The Ising ferromagnet in a field on a three-dimensional net with coordination 2, 4, 5 and 7, from its Lee–Yang zeros

The infinite net has sites A, B, C and D in each cell (r₁,r₂,r₃). The bonds are A–B, A–B(1,0,0), A–D, A–D(1,0,0), A–D(0,0,−1), B–B(1,0,0), B–C, B–C(−1,0,0), B–D(0,−1,0) and their translates, where a bare letter means cell 0. Relative to all spins up, each bond of unlike spins has weight u = e^(−2βJ) = 3/5, and each down spin z = e^(−2βh) = 1/2. Bound p = lim (ln Z)/N per site.

Bounds are rounded outwards (lower ones down, upper ones up), and the table's gaps come from the printed numbers.

By Lee and Yang all zeros lie at z = e^(iθ), so p is the mean of g(x) = ½ ln(1/4 + (1/2)x) over x = 2 − 2cos θ in [0, 4], and g's derivatives alternate in sign. The cluster expansion p = Σ bₖzᵏ gives cₖ = ⟨cos kθ⟩ = −k bₖ, and then ⟨x⟩ = 2 − 2c₁, ⟨x²⟩ = 6 − 8c₁ + 2c₂, and so on.

A cell has one site of coordination 2, one site of coordination 4, one site of coordination 5 and one site of coordination 7, nine bonds, two triangles and two four-rings. Expanding the density of down spins on Weitz's tree of self-avoiding walks gives, per cell of four sites:
4b₁ = u² + u⁴ + u⁵ + u⁷, so c₁ ≈ −0.1488
4b₂ = −(1/2)u⁴ + 5u⁷ − (1/2)u⁸ − 4u⁹ + (3/2)u¹⁰ − u¹¹ − u¹² − (3/2)u¹⁴, so c₂ ≈ −0.01427
4b₃ = (1/3)u⁶ + u⁷ + u⁹ + 8u¹⁰ − 10u¹¹ − (11/3)u¹² + 9u¹³ − 19u¹⁴ − (2/3)u¹⁵ + 12u¹⁶ − 5u¹⁷ + 3u¹⁸ + 2u¹⁹ + (10/3)u²¹, so c₃ ≈ −0.04299
4b₄ = −(1/4)u⁸ − u⁹ + 4u¹⁰ + 3u¹¹ + 24u¹² − (193/2)u¹⁴ + 29u¹⁵ + (275/4)u¹⁶ − 95u¹⁷ + 39u¹⁸ + 43u¹⁹ − (185/4)u²⁰ + 74u²¹ + (5/2)u²² − 43u²³ + (35/2)u²⁴ − 10u²⁵ − 5u²⁶ − (35/4)u²⁸, so c₄ ≈ −0.02061
4b₅ = (6/5)u¹⁰ + 3u¹¹ + 5u¹² + 10u¹³ − 4u¹⁴ + 67u¹⁵ − 138u¹⁶ − 257u¹⁷ + 411u¹⁸ − 130u¹⁹ − (2199/5)u²⁰ + 926u²¹ − 49u²² − 667u²³ + 567u²⁴ − (749/5)u²⁵ − 256u²⁶ + 229u²⁷ − 293u²⁸ − 7u²⁹ + 161u³⁰ − 63u³¹ + 35u³² + 14u³³ + (126/5)u³⁵, so c₅ ≈ −0.02758
The next cₖ are about −0.0201, −0.0208, −0.0170.

For k = 0, 1, …, the moments mₖ = ⟨xᵏ⟩ begin 1, 179506/78125, then about 7.16216, 24.3798, 86.5172, 314.599. The means of (4 − x)xᵏ begin 132994/78125, then about 2.02855, 4.26879, 11.0022, 31.4702. These means, and the rules and series below, use the unrounded cₖ.

A Gauss, Radau or Lobatto rule replaces the spectrum by a few weighted nodes with the same moments up to order K, fixing none, one or both ends of x's range as nodes. The others are the roots of a polynomial that is orthogonal under the weight which vanishes at those ends. The rule integrates a Hermite interpolant of g, whose remainder has one sign, so rules with a node at 0 give lower bounds and the others upper bounds.
K = 1: Lobatto gives 0.4256 g(0) + 0.5744 g(4) ≈ −0.2950 + 0.2329, so p ≥ −0.063.
   Gauss gives g(2.298), so p ≤ 0.168.
K = 2: Radau gives 0.2629 g(0) + 0.7371 g(3.117) ≈ −0.182 + 0.218, so p ≥ 0.036.
   Radau gives 0.6062 g(1.192) + 0.3938 g(4) ≈ −0.051 + 0.160, so p ≤ 0.109.
K = 3: Lobatto gives 0.1846 g(0) + 0.5085 g(2.104) + 0.3069 g(4) ≈ −0.128 + 0.067 + 0.124, so p ≥ 0.063.
   Gauss, from the roots of x² − 4.208x + 2.507, gives 0.4302 g(0.7184) + 0.5698 g(3.490) ≈ −0.1066 + 0.1968, so p ≤ 0.091.
K = 4: Radau, from the roots of x² − 5.1216x + 5.3539, gives 0.1398 g(0) + 0.3869 g(1.464) + 0.4733 g(3.658) ≈ −0.097 − 0.004 + 0.173, so p ≥ 0.072.
   Radau, from the roots of x² − 3.1949x + 1.2995, gives 0.3293 g(0.4784) + 0.42268 g(2.7165) + 0.24798 g(4) ≈ −0.1177 + 0.1004 + 0.1005, so p ≤ 0.084.

Gaps are relative to the last row's midpoint, p ≈ 0.0786.
K | p ≥ | p ≤ | gap/p
5 | 0.0762 | 0.0806 | 5.6%
6 | 0.0775 | 0.0795 | 2.5%
7 | 0.07814 | 0.07895 | 1.0%
8 | 0.07838 | 0.07874 | 0.46%
These rules and 8 exact moments took 2 s. Up to K = 1 the lower rules don't beat the trivial p ≥ 0. The cluster expansion begins with about 0.07442 + 0.001784 + 0.001791 + 0.0003221 ≈ 0.07832. Over a range of z, until the bounds grow wide, K = 8 gives:
z | p ≥ | p ≤
1/10 | 0.014970 | 0.014971
1/4 | 0.037905 | 0.037907
1/2 | 0.07838 | 0.07874
3/4 | 0.119 | 0.131

The magnetization is M = ⟨(3/4)/(1/4 + (1/2)x)⟩. That function's derivatives have the opposite signs, so the K = 8 rules swap sides and give 0.8250 ≤ M ≤ 0.8312. Using only |cₖ| ≤ 1 beyond order 8 would leave a gap of 0.00079 in p, 2.2 times the one in the row K = 8.